Partition function of an Ising ferromagnet on a prism over a 9-gon

Spins σ = ±1 on sites a to r have H = −ΣJσσ′ over 27 bonds.
J = 1: ab, ai, aj, bc, bk, cd, cl, de, dm, ef, en, fg, fo, gh, gp, hi, hq, ir, jk, jr, kl, lm, mn, no, op, pq, qr
Bound ln Z at kT = 3.

Bounds are rounded outwards (lower ones down, upper ones up), and the gaps between them come from the printed numbers.

As a trial state, keep only the tree aj, bk, cl, dm, en, fg, fo, hi, ir, jk, jr, kl, lm, mn, no, op, qr. Correlations multiply along it, with t = tanh(1/3) = 0.3215, so the other bonds' J⟨σσ⟩ are: ab via jk, t³; ai via jr, t³; bc via kl, t³; cd via lm, t³; de via mn, t³; ef via no, t³; gh via fonmlkjri, t¹⁰; gp via fo, t³; hq via ir, t³; pq via onmlkjr, t⁸. Gibbs–Bogoliubov adds (8t³ + t⁸ + t¹⁰)/T to 18 ln 2 + 17 ln cosh(1/3), so ln Z ≥ 13.492. Retuning the tree's correlations gives 13.521, with cl moving most, to 0.41.

If a random tree contains each bond with probability ρ, then H is the mean of tree models with couplings J/ρ, and convexity bounds ln Z from above. With the two trees
ab, aj, bc, cd, dm, ef, en, fg, hq, ir, kl, lm, mn, no, op, pq, qr
ai, bk, cd, cl, de, fo, gh, gp, hi, ir, jk, jr, kl, lm, no, op, qr
equally likely, ln Z ≤ 18 ln 2 + 10 ln cosh(2/3) + 7 ln cosh(1/3) ≤ 14.934. Over all 632,025 spanning trees, ρ is the effective resistance: 153/265 on aj, bk, cl, dm, en, fo, gp, hq, ir; about 0.66 on ab, ai, bc, cd, de, ef, fg, gh, hi, jk, jr, kl, lm, mn, no, op, pq, qr. The unrounded values give 14.762.

Any n sites can hold Σρ ≤ n − 1, and within that limit the best ρ evens out |J|/ρ. The densest part is the whole graph, with Σ|J| = 27 for 17 tree bonds. So ln Z ≤ 18 ln 2 + 17 ln cosh(9/17) ≤ 14.756, whatever the signs.

Splitting Z by the relative signs of some spins merges them into one, which feels the sum of their fields. Each line bounds one branch's ln Z with its own best ρ, after any constant ΣJσσ′/T among the merged spins.
a = k: field 2b + i + 2j + l; 17 ln 2 + 2 ln cosh(2/3) + 14 ln cosh(23/42) ≤ 14.2005
a = −k: field i − l; 17 ln 2 + 14 ln cosh(1/2) + 2 ln cosh(1/3) ≤ 13.5743
a = k = c: field 3b + d + i + 2j + 2l; 16 ln 2 + ln cosh(1) + 2 ln cosh(2/3) + 12 ln cosh(5/9) ≤ 13.703
a = k = −c: field b − d + i + 2j; 16 ln 2 + ln cosh(2/3) + 12 ln cosh(19/36) + 2 ln cosh(1/3) ≤ 13.006
a = −k = c: field b + d + i; 16 ln 2 + 12 ln cosh(1/2) + 3 ln cosh(1/3) ≤ 12.696
a = −k = −c: field −b − d + i − 2l; 16 ln 2 + ln cosh(2/3) + 12 ln cosh(19/36) + 2 ln cosh(1/3) ≤ 13.006
a = k = c = m: field 3b + 2d + i + 2j + 3l + n; 15 ln 2 + 2 ln cosh(1) + 2 ln cosh(2/3) + 10 ln cosh(17/30) ≤ 13.2061
a = k = c = −m: field 3b + i + 2j + l − n; 15 ln 2 + ln cosh(1) + ln cosh(2/3) + 10 ln cosh(8/15) + 2 ln cosh(1/3) ≤ 12.5071
a = k = −c = m: field b + i + 2j + l + n; 15 ln 2 + ln cosh(2/3) + 10 ln cosh(8/15) + 3 ln cosh(1/3) ≤ 12.1279
a = k = −c = −m: field b − 2d + i + 2j − l − n; 15 ln 2 + 2 ln cosh(2/3) + 10 ln cosh(17/30) + 2 ln cosh(1/3) ≤ 12.4477
a = −k = c = m: field b + 2d + i + l + n; 15 ln 2 + ln cosh(2/3) + 10 ln cosh(8/15) + 3 ln cosh(1/3) ≤ 12.1279
a = −k = c = −m: field b + i − l − n; 15 ln 2 + 10 ln cosh(1/2) + 4 ln cosh(1/3) ≤ 11.8166
a = −k = −c = m: field −b + i − l + n; 15 ln 2 + 10 ln cosh(1/2) + 4 ln cosh(1/3) ≤ 11.8166
a = −k = −c = −m: field −b − 2d + i − 3l − n; 15 ln 2 + ln cosh(1) + ln cosh(2/3) + 10 ln cosh(8/15) + 2 ln cosh(1/3) ≤ 12.5071
The table sums Z over these branches and those of further splits, giving each its own retuned tree for the lower bound. The spins are picked greedily for the upper bound, in an untimed search. Gaps are relative to ln Z − 18 ln 2, which by enumeration is 1.578.
spins merged | ln Z ≥ | ln Z ≤ | gap | time
ak | 13.624 | 14.629 | 64% | 0.2 s
akc | 13.675 | 14.563 | 56% | 0.3 s
akcm | 13.731 | 14.499 | 49% | 0.6 s
akcme | 13.784 | 14.436 | 41% | 1 s
akcmeo | 13.838 | 14.375 | 34% | 2 s
akcmeog | 13.917 | 14.317 | 25% | 3 s
akcmeogh | 13.991 | 14.204 | 13% | 5 s

Of nine rings of 4 bonds, none is frustrated. Enumeration gives the levels −27 (×2), −21 (×36), −19 (×108), −17 (×288), … and ln Z = 14.055. Bethe's choice ρ = 1 gives 13.950, which the bounds already show to be too low. At other temperatures, without branching, ln Z is bounded as follows.
T | tree ≥ | exact | reweighted ≤
12 | 12.53 | 12.57 | 12.63
6 | 12.71 | 12.86 | 13.07
3/2 | 18.92 | 19.42 | 20.63
3/4 | 36.69 | 36.70 | 36.94